Boundary terms in a cluster bound for the Kondo lattice model on the triangular lattice at n = 1

Spin-½ electrons move on an infinite two-dimensional lattice. Each site i also has a localized spin ½, labelled i′. The bond vectors, in the lattice basis, are (1,0), (0,1), (1,1). Each site has six bonds.

  H = −Σ_bonds t T_ij + Σ_sites J_K S_i·S_i′,

with T_ij = Σ_σ (c†_iσ c_jσ + h.c.), n_i = n_i↑ + n_i↓ and S_i the spin at i. Here t = 1 and J_K = 3. There is n = 1 electron per site, and e is the ground-state energy per site.

Take the cluster 00 01 10 11, with sites numbered 1 to 4 in that order. Sites are named by position, so 10 is the site at (1,0). Which equalities between the means of equivalent operators raise its lower bound on e most, starting from equal weights?

Bounds are rounded outwards (lower ones down, upper ones up). Gaps and percentages come from the printed numbers.

Averaging a ground state over the lattice's symmetries keeps its energy and gives equivalent terms equal means. So if a cluster operator h has the same total coefficient, for each type of term, as one cell of H − μ Σ n_i, then e − μ = ⟨h⟩, which is at least the lowest level λ of h over all sectors of particle number and Sᶻ. Each bound has its own best μ, and a cluster's means refer to a mixture of the lowest states of h with the right density. The cluster has the bonds 12 13 14 24 34. Equal weights give
  h = −0.6(T_12 + T_13 + T_14 + T_24 + T_34) + 0.75(S_1·S_1′ + S_2·S_2′ + S_3·S_3′ + S_4·S_4′) − μ[0.25(n_1 + n_2 + n_3 + n_4)],
and e ≥ −3.6262 at μ ≈ 0.03. The largest sector has 346 states. Some of the means that should agree are (uncertified)
  S_1·S_1′ −0.408, S_2·S_2′ −0.507;
  n_1 0.951, n_2 1.049.

Upper bounds come from trial states. Uncorrelated sites, filled at random so as to minimize just the on-site terms, have energy −2.25. A Fermi sea among frozen local spins (hardly any net spin) gives e ≤ −2.1031. Separate strips holding 11/15 of the bonds, in matrix-product states of bond dimension 120, give e ≤ −2.7179. A gap is the distance from a lower bound to −2.7179, relative to the energy −2.25 + 2.7179 = 0.4679 gained over the uncorrelated sites.

If operators F and G are equivalent in the lattice, a multiple of F − G may be added to h, and the best one forces ⟨F⟩ = ⟨G⟩. Below, operators are averaged over the permutations generated by (2 3) and (1 4). We write d_i = n_i↑ n_i↓, X_ij = Σ_σ (c†_iσ c_jσ + h.c.) n_i,−σ, Y_ij = Σ_σ (c†_iσ c_jσ + h.c.)(n_i,−σ − n_j,−σ)², S_ij = ½ c†_i σ c_j + h.c. (σ being the Pauli matrices) and R_kij = c†_k↑ c†_k↓ (c_i↓ c_j↑ + c_j↓ c_i↑) + h.c. For the five types of operator whose means disagree most, among simple ones on up to three orbitals, imposing just the most violated relation gives
  S_1′·S_14 − S_1′·S_12, with mean 0.121: e ≥ −3.5717;
  n_2 T_14 − n_1 T_24, with mean 0.105: e ≥ −3.6254;
  n_1 S_4·S_4′ − n_1 S_2·S_2′, with mean 0.100: e ≥ −3.5908;
  S_1·S_1′ − S_2·S_2′, with mean 0.099: e ≥ −3.5766;
  n_2 − n_1, with mean 0.098: e ≥ −3.6209.
Each step below makes such trials and keeps the best, reoptimizing all coefficients. An arrow is a translation, and ~ another symmetry.
step | F | G | their sites | ⟨F⟩, ⟨G⟩ before | both after | lower bound | its rise as a share of the starting gap
1 | S_1′·S_14 | S_1′·S_12 | 00 11 ~ 00 01 | 0.178, 0.057 | 0.089 | −3.5717 | 6.0%
2 | n_2 T_14 | n_1 T_24 | 01 00 11 ~ 00 01 11 | 1.051, 0.468 | 0.615 | −3.5271 | 4.9%
3 | S_1·S_1′ | S_2·S_2′ | 00 → 01 | −0.430, −0.519 | −0.466 | −3.4313 | 11%
4 | Y_12 | Y_14 | 00 01 ~ 00 11 | 0.541, 0.384 | 0.462 | −3.4176 | 1.5%
5 | S_1′·S_12 | S_2′·S_12 | 00 01 ~ 01 00 | 0.137, 0.054 | 0.112 | −3.3961 | 2.4%
6 | d_2 | d_1 | 01 → 00 | 0.160, 0.125 | 0.126 | −3.3898 | 0.7%
7 | n_1 S_1′·S_2 | n_2 S_1·S_2′ | 00 01 ~ 01 00 | 0.025, −0.005 | 0.002 | −3.3842 | 0.6%
8 | X_21 | X_14 | 01 00 ~ 00 11 | 0.381, 0.350 | 0.372 | −3.3760 | 0.9%
9 | R_124 | R_214 | 00 01 11 ~ 01 00 11 | 0.079, 0.066 | 0.077 | −3.3740 | 0.2%
10 | S_2·S_14 | S_1·S_24 | 01 00 11 ~ 00 01 11 | −0.049, −0.065 | −0.065 | −3.3720 | 0.2%
11 | X_14 | X_12 | 00 11 ~ 00 01 | 0.373, 0.363 | 0.369 | −3.3710 | 0.1%
12 | n_1 d_4 | n_2 d_1 | 00 11 ~ 01 00 | 0.091, 0.083 | 0.086 | −3.3687 | 0.3%
13 | n_1 S_2′·S_4 | n_2 S_1·S_4′ | 00 01 11 ~ 01 00 11 | 0.061, 0.043 | 0.049 | −3.3668 | 0.2%
14 | n_1 S_2′·S_4′ | n_2 S_1′·S_4′ | 00 01 11 ~ 01 00 11 | −0.138, −0.158 | −0.151 | −3.3655 | 0.1%
15 | n_2 | n_1 | 01 → 00 | 1.004, 0.996 | 1.000 | −3.3645 | 0.1%

At step 3 the largest mismatch, 0.116 between Y_12 and Y_14, would have gained 0.0113, against 0.0958 for the one kept. Steps 1, 2, 4, 5, 6, 7, 8, 9, 10, 11, 12, 13 and 14 bring in operators that h did not contain. Rounded to three decimals, the final certificate, at μ = 0.547, adds to h
  1.815(S_1′·S_14 − S_1′·S_12) + 0.003(n_2 T_14 − n_1 T_24) + 1.519(S_1·S_1′ − S_2·S_2′) − 0.148(Y_12 − Y_14) + 1.575(S_1′·S_12 − S_2′·S_12) + 0.116(d_2 − d_1) + 0.591(n_1 S_1′·S_2 − n_2 S_1·S_2′) + 0.555(X_21 − X_14) + 0.446(R_124 − R_214) + 0.002(S_2·S_14 − S_1·S_24) + 0.28(X_14 − X_12) + 1.004(n_1 d_4 − n_2 d_1) + 0.332(n_1 S_2′·S_4 − n_2 S_1·S_4′) + 0.129(n_1 S_2′·S_4′ − n_2 S_1′·S_4′) + 0.22(n_2 − n_1).
With 0, 1, 2, … electrons the lowest levels are about 0.00, −3.19, −3.911, −3.911, −3.912, −3.911, −3.86, −3.20, −1.29. The proved minimum gives e ≥ −3.9116 + 0.547 = −3.3646. A separate certificate, not shown, has less rounded coefficients, and its own minimum over all particle numbers gives −3.3645.

Optimizing the weights of H's terms imposes 3 relations and gives −3.5194. Whole families (on any orbitals, primed or not), with P_ij = c†_i↑ c†_i↓ c_j↓ c_j↑ + h.c., add to that:
family | more relations | lower bound | share of that gap closed
+ S_k·S_ij | 4 | −3.3933 | 16%
+ n_k S_i·S_j | 10 | −3.4427 | 10%
+ d_k S_i·S_j | 10 | −3.4446 | 9.3%
+ X_ij | 2 | −3.4762 | 5.4%
+ S_i·S_j | 4 | −3.4978 | 2.7%
+ d_i d_j | 1 | −3.5026 | 2.1%
+ d_k T_ij | 1 | −3.5052 | 1.8%
+ n_k T_ij | 1 | −3.5094 | 1.2%
+ Y_ij | 1 | −3.5148 | 0.6%
+ n_i n_j | 1 | −3.5180 | 0.2%
+ P_ij | 1 | −3.5180 | 0.2%
+ d_i | 1 | −3.5185 | 0.1%
+ the families on up to two orbitals together | 13 | −3.4526 | 8.3%
+ the families on up to three orbitals together | 40 | −3.3553 | 20%
The first eight families' largest mismatches at the optimized weights are S_1′·S_14 0.177 against S_2′·S_12 0.011; n_1 S_1′·S_2 0.061 against n_1 S_1′·S_4 −0.025; d_1 S_1′·S_2 0.002 against d_1 S_1′·S_4 −0.031; X_14 0.432 against X_21 0.370; S_1′·S_2 0.060 against S_1·S_4′ 0.023; d_1 d_2 0.008 against d_1 d_4 0.00001; d_2 T_14 0.092 against d_1 T_24 0.033; n_2 T_14 0.669 against n_1 T_24 0.609.
The families n_i d_j and R_kij, with three relations in all, gain next to nothing alone and have no row. The last row took 2 s from a warm start, and the 15 chosen relations reach 97% of its gain over their starting point.

The gap 0.6374 of the best bound splits among the terms of H by the difference of their uncertified means:
term | coefficient per site | mean in the bound | in the best trial state | part of the gap
S_i·S_i′ | 3 | −0.5153 | −0.6125 | −0.292
T_ij | −3 | 0.6031 | 0.2935 | 0.929

Result: −3.3553 ≤ e ≤ −2.7179, a gap of 136%. The lower bound comes from adding the families on up to three orbitals together, by a separate certificate that is not shown.